The lowest D level of four bosons on a centre of charge 18, by projecting the repulsion

Four identical spinless bosons of unit mass and charge −1 move around a fixed charge Z = 18. In the continuum and in atomic units, H = Σᵢ(pᵢ²/2 − 18/rᵢ) + Σᵢ<ⱼ 1/rᵢⱼ. The sector D has L = 2 and even parity, with multiplets at E₁ ≤ E₂ ≤ …. Enclose E₁.

Bounds and ranges are rounded outwards (lower ends down, upper ends up), with the blocks' levels rounded down. The shares kept and each step's gap come from the printed numbers.

Without repulsion the orbitals lie at −162/n², and D begins with 1s³3d at −504; 1s³4d at −496.125. So E₁ ≥ −504. As Z → ∞ the lowest level becomes 1s³3d. The hydrogenic Slater integrals of 1s³3d, in units of Z, are F⁰ = 5/8 for 1s²; F⁰ = 1819/16384, G² = 81/65536 for 1s3d.

For a projector P on pair functions, Cauchy–Schwarz gives 1/r₁₂ ≥ P(P r₁₂ P)⁻¹P (Bazley). With a single function this replaces ⟨1/r₁₂⟩ by 1/⟨r₁₂⟩. At Z = 18 the six pairs of 1s³3d D are:
pair | number | ⟨1/r₁₂⟩ | ⟨r₁₂⟩ | share kept
1s² S | 3 | F⁰ = 11.25 | 0.1215 | 73%
1s3d D | 3 | F⁰ + G²/5 = 2.003 | 0.5894 | 85%
Summed over pairs, that keeps 29.8 of a repulsion of 39.8.

Let P cover all pairs from 1s, 3d, so that a boson outside this set feels no repulsion. Lower all omitted orbitals of each l to the first of them, written for instance ≥4d (Fox). This comparison Hamiltonian splits into blocks. The inner block, with all four in the set, has five states, starting at −474.225. The others have infinitely degenerate levels. Here are the lowest few, one for each symmetry of the core, which is named by its largest component:
1s³ S + ≥4d: −461.315 − 162/16 ≥ −471.440
1s² S + ≥2p, ≥2p: −315.772 − 162/4 − 162/4 ≥ −396.772
No such block undercuts −474.225, so E₁ ≥ −474.225.

Next we add hydrogenic shells or compact orbitals r^(l+j) exp(−36r), j = 0, 1, …, whose one-boson levels are also replaced by lower bounds. Compact (1,1) means one s and one p in all. At each step E₁ lies above the lesser of the two block columns, and below full CI in the same orbitals, all verified in interval arithmetic. Gaps are relative to 38.522, the best CI energy's rise above −504, and times leave out the integrals and the other moves.
step | added | states | inner block's lowest level | lowest other block | CI | gap | seconds | other moves tried, and their gaps
1 | 1s, 3d | 5 | −474.225 | S + ≥4d at −471.440 | −464.241 | 26% | 0.07 | –
2 | compact (1,1) | 23 | −468.546 | S + ≥4d at −465.757 | −464.553 | 10% | 0.03 | 4d: 25%
3 | compact (2,2,1) | 196 | −467.147 | S + ≥4d at −464.367 | −464.906 | 5.8% | 0.09 | 4d: 9.0%
4 | compact (3,3,2,1) | 1271 | −466.717 | S + ≥4d at −463.963 | −465.026 | 4.4% | 0.3 | 4d: 4.4%; 4f: 5.8%
5 | 4d | 2044 | −466.578 | S + ≥5d at −460.318 | −465.410 | 3.0% | 0.6 | compact (5,4,3,2): 3.7%; 4f: 4.4%
6 | compact (5,4,3,2) | 7362 | −466.358 | S + ≥5d at −460.138 | −465.448 | 2.4% | 1.1 | 5d: 2.8%; 4f: 3.0%
7 | compact (7,6,5,4,3) | 66648 | −466.089 | S + ≥5d at −459.951 | −465.478 | 1.6% | 16 | 5d: 2.2%; 4f: 2.3%
Thus −466.089 ≤ E₁ ≤ −465.478, from step 7.

These diagnostics are uncertified, and use unrounded values. The last CI state's repulsion of 37.2 comes mainly from the pair symmetries below. The fourth column is the share that the projection misses in each step's own CI state. The last is how far the lowest inner level, whichever state that then is, falls if this symmetry's repulsion is dropped.
symmetry | pairs | repulsion | missed at steps 1–7 | fall
S | 3.00 | 32.1 | 27%, 6.7%, 3.3%, 2.4%, 2.4%, 1.9%, 1.3% | 32.5
D | 3.00 | 5.07 | 15%, 15%, 14%, 11%, 4.5%, 3.3%, 1.5% | 5.38
In all 0.49 is missed, 85% of it in S pairs, against a last gap of 0.611. Traces aside, the CI state (in brackets, the inner block's) has 3.000 (3.000) s and 1.000 (1.000) d bosons, and in unscreened orbitals it includes 93.5% (94.8%) 1s³3d and 5.9% (3.7%) 1s³4d.

The D continuum starts at the lowest S level of three bosons, which a separate calculation puts in [−453.06, −453.05]. So E₁ is bound by 12.41 to 13.04. With the inner block's next level in place of its lowest, the lower bound on E₂ first clears −465.478 at step 3, with −464.367, and reaches −460.693 at step 7, which proves E₂ − E₁ ≥ 4.785.

Beyond first order, Δ = E₁ + (14/9)Z² − 2.20881Z lies in [−1.848, −1.236]. Projection and CI at other charges give:
Z = 6 (1s, 3d–5d + 25 compact): E₁ in [−44.163, −44.049], Δ in [−1.416, −1.301]
Z = 10 (1s, 3d–4d + 25 compact): E₁ in [−135.015, −134.753], Δ in [−1.548, −1.285]